Consistent marginals for the spin-1 compass bond-alternating chain with single-ion anisotropy and biquadratic exchange

Each cell n ∈ ℤ has spins aₙ and bₙ of length 1 (ħ = 1), and

H = Σₙ [aˣₙbˣₙ + 0.25 bᶻₙaᶻₙ₊₁ + (aᶻₙ)² + (bᶻₙ)² + (aₙ·bₙ)²].

Bound the ground-state energy per cell, e, by requiring a cluster's density matrix to look translation invariant.

Gaps and percentages come from the printed, rounded numbers.

On the consecutive sites a₁, b₁, a₂, b₂ (written a₁…b₂), sharing each term equally among its copies gives

K = (1/2) [aˣ₁bˣ₁ + aˣ₂bˣ₂ + (aᶻ₁)² + (aᶻ₂)² + (bᶻ₁)² + (bᶻ₂)² + (a₁·b₁)² + (a₂·b₂)²] + (1/4) bᶻ₁aᶻ₂,

whose translates add up to H. The sectors of K begin at 0.98401496 for even parity of the number of steps down from all spins up and 1.254 for odd. The lowest is a root of 32λ⁴ − 256λ³ + 734λ² − 888λ + 377. So e ≥ 0.984014 (bounds are verified and rounded outwards). Averaged over translations, the true state has the same reduced density matrix (marginal) on a₁b₁ and a₂b₂, and minimizing ⟨K⟩ under that condition raises the bound to 0.992217. To see what matters, each row below requires one more operator to have the same mean on all its copies in the cluster. Each was picked for its gain and simplicity, from up to 13 tried at that step.

operator | copies' means in the previous optimal density matrix | e ≥ | part of the full gain so far
(aˣₙ)² | 1.000, 0.984 | 0.989459 | 66%
(bˣₙ)² | 0.993, 1.000 | 0.992096 | 99%

The multipliers of these conditions add terms that cancel between translates. Rounded, they give the certificate

K′ = 0.5 aˣ₁bˣ₁ + 0.5 aˣ₂bˣ₂ + 0.25 bᶻ₁aᶻ₂ + 0.5 (aᶻ₁)² + 0.5 (aᶻ₂)² + 0.5 (bᶻ₁)² + 0.5 (bᶻ₂)² + 0.5 (a₁·b₁)² + 0.5 (a₂·b₂)² + 0.5 (aˣ₁)² − 0.5 (aˣ₂)² − 0.5 (bˣ₁)² + 0.5 (bˣ₂)².

The sectors of K′ begin at 0.992065 for even parity and 1.254 for odd. The lowest is a root of 32λ⁴ − 288λ³ + 926λ² − 1240λ + 569. So e ≥ 0.992065. The last row's 0.992096 uses the multipliers before rounding, and the full 0.992217 uses all the conditions, in separate certificates.

On a₁…a₃, equal shares give 0.8157, and equal marginals on a₁b₁a₂ and a₂b₂a₃ give 0.992261.

operator | copies' means in the previous optimal density matrix | e ≥ | part of the full gain so far
(aᶻₙ)² | 0.58, 0.59, 0.00 | 0.9886 | 98%
(aˣₙ)² | 1.00, 1.00, 0.75 | 0.99225 | 99.99%

Rounded, the multipliers of these conditions give

K″ = 0.5 aˣ₁bˣ₁ + 0.5 aˣ₂bˣ₂ + 0.125 bᶻ₁aᶻ₂ + 0.125 bᶻ₂aᶻ₃ + 0.5 (aᶻ₁)² + 0.5 (aᶻ₂)² + 0.5 (bᶻ₁)² + 0.5 (bᶻ₂)² + 0.5 (a₁·b₁)² + 0.5 (a₂·b₂)² + 0.5 (aˣ₁)² − 0.5 (aˣ₃)².

The sectors of K″ begin at 0.98838 for even parity and 0.996 for odd. So e ≥ 0.9883. The last row's 0.99225 uses the multipliers before rounding, and the full 0.992261 uses all the conditions, in separate certificates.

Matrix-product states of bond dimension χ give e ≤ 0.992277 (χ = 2) and 0.992262 (χ = 4 to 32). The best product state found has 1.636364, so the correlation energy is about 0.644102. The table's three lower bounds impose no condition, equal means for the terms of H, and equal marginals. The gap from the third to 0.992262 is given relative to the correlation energy.

best cluster tried of each length | states | no condition | terms of H | marginals | gap | time
a₁b₁a₂ | 27 | 0.719 | 0.9849 | 0.992217 | 0.0070% | 0.04 s
a₁…b₂ | 81 | 0.984014 | 0.9850 | 0.992217 | 0.0070% | 0.05 s
a₁…a₃ | 243 | 0.8157 | 0.992257 | 0.992261 | 0.00016% | 0.4 s

Hence 0.992261 ≤ e ≤ 0.992262. The lower bound comes from the marginals on a₁…a₃, by a separate certificate that is not printed.

uncertified mean | optimum on 4 spins | on 5 | trial state
aˣₙbˣₙ | −0.992 | −0.992 | −0.992
bᶻₙaᶻₙ₊₁ | −0.062 | −0.061 | −0.061
(aᶻₙ)² | 0.500 | 0.500 | 0.500
(bᶻₙ)² | 0.500 | 0.500 | 0.500
(aₙ·bₙ)² | 1.000 | 1.000 | 1.000
(aˣₙ)² | 0.996 | 0.996 | 0.996
(bˣₙ)² | 0.996 | 0.996 | 0.996

The optimum has entropy 0.04 bits on a₁…b₂ but 0.07 on a₁b₁, a drop that no translation-invariant state can have. On a₁…a₃ the drop is 0.0039 bits.

With coefficient g on O = (aₙ·bₙ)², equal marginals within a₁…a₃ and freshly optimized trial states with χ ≤ 16 give:

g | e ≥ | e ≤ | product state | gap | ⟨O⟩ at the optimum | in the trial state
0.25 | 0.205985 | 0.205988 | 0.250000 | 0.0068% | 2.257 | 2.257
0.5 | 0.492261 | 0.492262 | 0.750000 | 0.00039% | 1.000 | 1.000
1 | 0.992261 | 0.992262 | 1.636364 | 0.00016% | 1.000 | 1.000
1.5 | 1.492261 | 1.492262 | 2.264368 | 0.00013% | 1.000 | 1.000
2 | 1.992261 | 1.992262 | 2.823529 | 0.00012% | 1.000 | 1.000